The Neumann gap of a polyomino of 24 squares

· · A B · · · ·
· · C · · · · ·
· D E · F · · ·
G H I J K L M N
· O · · P · · ·
· Q · R S T U ·
· V W X · · · ·

With ∂ψ/∂n = 0 on the boundary of these 24 unit squares, the continuum −∇² has λ₁ = 0. Bound λ₂. How good are the upper bounds from its area and moments?

Bounds are rounded outwards (lower ones down, upper ones up). Widths and ratios come from the printed bounds.

Let m be the mean of ψ on a square. Over adjacent pairs, Σ(m − m′)² ≤ ∫|∇ψ|², and the variance within the squares is at most ∫|∇ψ|²/π². Adding the variances between and within them gives 1/λ₂ ≤ 1/a + 1/π², where a is the gap of the squares' graph Laplacian.

Dropping DH and VW leaves a tree. Join every pair of squares by its path. By Cauchy–Schwarz, 24/a is at most the largest total length of the paths through one link.

link | smaller side | sizes | each side's summed distances to it | total length
JK | ABCDEGHIJOQV | 12, 12 | 35, 29 | 12×12 + 12×35 + 12×29 = 912
IJ | ABCDEGHIOQV | 11, 13 | 24, 41 | 11×13 + 13×24 + 11×41 = 906
KP | PRSTUWX | 7, 17 | 15, 54 | 7×17 + 17×15 + 7×54 = 752
PS | RSTUWX | 6, 18 | 9, 71 | 6×18 + 18×9 + 6×71 = 696
EI | ABCDE | 5, 19 | 7, 66 | 5×19 + 19×7 + 5×66 = 558
HI | GHOQV | 5, 19 | 7, 66 | 5×19 + 19×7 + 5×66 = 558
RS | RWX | 3, 21 | 3, 92 | 3×21 + 21×3 + 3×92 = 402
CE | ABC | 3, 21 | 3, 86 | 3×21 + 21×3 + 3×86 = 384
HO | OQV | 3, 21 | 3, 86 | 3×21 + 21×3 + 3×86 = 384
KL | LMN | 3, 21 | 3, 70 | 3×21 + 21×3 + 3×70 = 336
RX | WX | 2, 22 | 1, 113 | 2×22 + 22×1 + 2×113 = 292
AC | AB | 2, 22 | 1, 107 | 2×22 + 22×1 + 2×107 = 280
OQ | QV | 2, 22 | 1, 107 | 2×22 + 22×1 + 2×107 = 280
ST | TU | 2, 22 | 1, 95 | 2×22 + 22×1 + 2×95 = 256
LM | MN | 2, 22 | 1, 91 | 2×22 + 22×1 + 2×91 = 248
WX | W | 1, 23 | 0, 135 | 23 + 135 = 158
AB | B | 1, 23 | 0, 129 | 23 + 129 = 152
QV | V | 1, 23 | 0, 129 | 23 + 129 = 152
TU | U | 1, 23 | 0, 117 | 23 + 117 = 140
MN | N | 1, 23 | 0, 113 | 23 + 113 = 136
DE | D | 1, 23 | 0, 91 | 23 + 91 = 114
GH | G | 1, 23 | 0, 91 | 23 + 91 = 114
FK | F | 1, 23 | 0, 75 | 23 + 75 = 98

So a ≥ 1/38 and λ₂ ≥ 0.0262. The full Laplacian has the diagonal (2, 1, 2, 2, 3, 1, 1, 4, 3, 2, 4, 2, 2, 1, 2, 2, 2, 2, 3, 2, 1, 2, 2, 2). With 0.0866 taken off it, the pivots are 1.91, 0.391, 0.692, 1.91, 0.945, 0.913, 0.913, 2.01, 0.654, 0.384, 0.215, −2.73, 2.28, 0.475, 4.57, 1.35, 1.47, 1.91, 1.54, 1.26, 0.122, 0.997, 0.911, 0.0011. Only L's is negative, so a > 0.0866 and λ₂ ≥ 0.0858. From above, try a bilinear ψ with these corner values:

  ·   ·  23  23  24   ·   ·   ·   ·
  ·   ·  21  22  24   ·   ·   ·   ·
  ·  12  14  15  −8  −7   ·   ·   ·
 10  11  10   6  −5  −9 −13 −16 −17
 11   9   8   3  −5  −9 −13 −16 −17
  ·   4   4  −9  −9 −10 −13 −14   ·
  ·   1  −1  −7  −9 −11 −13 −14   ·
  ·  −1  −3  −6  −7   ·   ·   ·   ·

Summed from A to X, ∫|∇ψ|² = (16 + 16 + 300 + 48 + 292 + 40 + 12 + 30 + 160 + 564 + 96 + 96 + 54 + 6 + 124 + 84 + 106 + 16 + 16 + 40 + 6 + 48 + 132 + 28)/6 = 1165/3, ∫ψ² = (17830 + 19468 + 11814 + 4992 + 4696 + 1906 + 3786 + 3264 + 1720 + 282 + 1812 + 4404 + 7596 + 9804 + 1468 + 2490 + 196 + 2608 + 3430 + 4990 + 6564 + 60 + 714 + 1906)/36 = 29450/9 and ∫ψ = 1/2. Without its mean, ψ gives λ₂ ≤ 0.119. On triangles of diameter h, Crouzeix–Raviart elements with Liu's correction, and conforming linear ones, give these lower and upper bounds:

h | edges | lower | upper | width/upper | time
1 | 167 | 0.093 | 0.120 | 23% | 8 ms
1/2 | 622 | 0.100 | 0.111 | 9.9% | 20 ms
1/4 | 2396 | 0.1031 | 0.1073 | 3.9% | 30 ms
1/8 | 9400 | 0.1043 | 0.1060 | 1.6% | 0.3 s (also bounding λ₃ to λ₆)

From the picture's lower left corner, the centroid is (7/2, 37/12), the variances of x and y are 41/12 and 431/144, and their covariance is −5/24. So 3x − y, less its mean, gives λ₂ ≤ 0.286, which is 2.7 times the table's 0.1060. The disc of equal area (Szegő–Weinberger) gives 1.8412²π/24 ≤ 0.444, or 4.2 times.